Grand potential of free fermions on a three-dimensional net with coordination 5, 7 and 8 at T = 1/2

The infinite net has sites A, B and C in each cell (r₁,r₂,r₃). The bonds are A–A(1,0,0), A–B, A–B(0,1,0), A–B(−1,1,0), A–C(0,0,−1), A–C(−1,0,−1), B–B(1,0,0), B–C, B–C(−1,0,0), B–C(0,−1,0) and their translates, where a bare letter means cell 0. Spinless fermions hop with the one-particle matrix h, whose elements are −1 on every bond, at zero chemical potential. With Boltzmann's constant 1, bound W = −T ln 2 − Ω, where Ω is the grand potential per site.

Bounds are rounded outwards (lower ones down, upper ones up), and the gaps between them come from the printed numbers.

Over h's eigenvalues ε, Ω = ⟨ε⟩/2 − T⟨ln 2cosh(ε/2T)⟩. So W is the mean of g(x) = (1/2) ln cosh(√x) over the spectrum of x = h². As a sum of T ln(1 + x/ν²) over Matsubara frequencies ν, g has derivatives of alternating sign. The absolute entries of h map the site weights (3, 3, 2) to (19, 21, 15), at most 15/2 times as much, so x ≤ 225/4.

Summing the squares in a row of hᵏ gives the diagonal of h²ᵏ.
At A, h²: 7×1² = 7; h⁴: 7² + 12×2² + 17×1² = 114; h⁶: 2×19² + 18² + 2×16² + 2×13² + 10² + 2×6² + 4×5² + 17×4² + 16×3² + 22×2² + 12×1² = 2684.
At B, h²: 8×1² = 8; h⁴: 8² + 14×2² + 16×1² = 136; h⁶: 2×19² + 3×18² + 2×15² + 14² + 10² + 2×6² + 14×5² + 12×4² + 8×3² + 24×2² + 14×1² = 3236.
At C, h²: 5×1² = 5; h⁴: 5² + 6×2² + 21×1² = 70; h⁶: 2×15² + 14² + 2×13² + 4×5² + 20×4² + 4×3² + 24×2² + 22×1² = 1558.

For k = 0, 1, …, the moments mₖ = ⟨xᵏ⟩ begin 1, 20/3, 320/3, 7478/3, 72232, 7116230/3, 251827178/3, 9346999192/3. The means of (225/4 − x)xᵏ begin 595/12, 805/3, 10522/3, 135961/2, 5072920/3, 296921519/6.

A Gauss, Radau or Lobatto rule replaces the spectrum by a few weighted nodes with the same moments up to order K, fixing none, one or both ends of x's range as nodes. The others are the roots of a polynomial that is orthogonal under the weight which vanishes at those ends. The rule integrates a Hermite interpolant of g, whose remainder has one sign, so rules with a node at 0 give lower bounds and the others upper bounds.
K = 1: Lobatto gives (119/135) g(0) + (16/135) g(225/4), so W ≥ 0.403.
   Gauss gives g(20/3), so W ≤ 0.948.
K = 2: Radau gives (7/12) g(0) + (5/12) g(16), so W ≥ 0.688.
   Radau gives 0.97532 g(92/17) + 0.02468 g(225/4) ≈ 0.8011 + 0.0840, so W ≤ 0.886.
K = 3: Lobatto gives 0.51652 g(0) + 0.47544 g(13.07) + 0.0080401 g(225/4) ≈ 0 + 0.695 + 0.027, so W ≥ 0.722.
   Gauss, from the roots of 280x² − 8017x + 23580, gives 0.8481 g(3.328) + 0.15192 g(25.304) ≈ 0.4906 + 0.3295, so W ≤ 0.821.
K = 4: Radau, from the roots of 11790x² − 485240x + 3355559, gives 0.4107 g(0) + 0.52629 g(8.7945) + 0.0629812 g(32.3624) ≈ 0 + 0.59867 + 0.15732, so W ≥ 0.755.
   Radau, from the roots of x² − 23.842x + 58.291, gives 0.7931 g(2.766) + 0.2037 g(21.08) + 0.003195 g(225/4) ≈ 0.399 + 0.397 + 0.011, so W ≤ 0.807.
K = 5: Lobatto, from the roots of x² − 36.248x + 220.45, gives 0.3799 g(0) + 0.53163 g(7.730) + 0.087170 g(28.518) + 0.0012666 g(225/4) ≈ 0 + 0.5558 + 0.2025 + 0.0043, so W ≥ 0.762.
   Gauss, from the roots of 4134677x³ − 215811904x² + 2483582963x − 3843654862, gives 0.6656 g(1.828) + 0.29971 g(13.976) + 0.03466 g(36.39) ≈ 0.241 + 0.456 + 0.093, so W ≤ 0.790.

Gaps are relative to the last row's midpoint, W ≈ 0.779, and some odd K are skipped.
K | W ≥ | W ≤ | gap/W
6 | 0.771 | 0.787 | 2.1%
7 | 0.7739 | 0.7826 | 1.1%
8 | 0.7769 | 0.7817 | 0.62%
10 | 0.7784 | 0.7801 | 0.22%
12 | 0.77890 | 0.77946 | 0.072%
14 | 0.77905 | 0.77926 | 0.027%
These rules and 14 exact moments took 0.4 s. The high-temperature series begins 5/3 − 40/9 + 3739/135 − 153493/630 ≈ −218.7, with growing terms. At K = 8, knowing only x ≤ 225/2 gives W ≤ 0.7822, and having no ceiling W ≤ 0.7826, which multiply the gap by 1.1 and 1.2.

Now reverse the hopping's sign on the B–B(1,0,0) bonds.
At A, h²: 7×1² = 7; h⁴: 7² + 6×2² + 17×1² = 90; h⁶: 2×15² + 14² + 2×13² + 2×10² + 6² + 2×5² + 9×4² + 6×3² + 12×2² + 24×1² = 1540.
At B, h²: 8×1² = 8; h⁴: 8² + 8×2² + 16×1² = 112; h⁶: 4×15² + 2×14² + 2×12² + 6² + 4×5² + 8×4² + 14×3² + 12×2² + 18×1² = 2036.
At C, h²: 5×1² = 5; h⁴: 5² + 6×2² + 21×1² = 70; h⁶: 2×15² + 14² + 2×13² + 2×5² + 9×4² + 4×3² + 12×2² + 24×1² = 1286.
The moments become 1, 20/3, 272/3, 4862/3, 102104/3, 2369030/3, …, first differing at m₂. With the same K for both models, it takes K = 6 to prove that this lowers Ω, by W ≥ 0.794 against the old bound, W ≤ 0.787.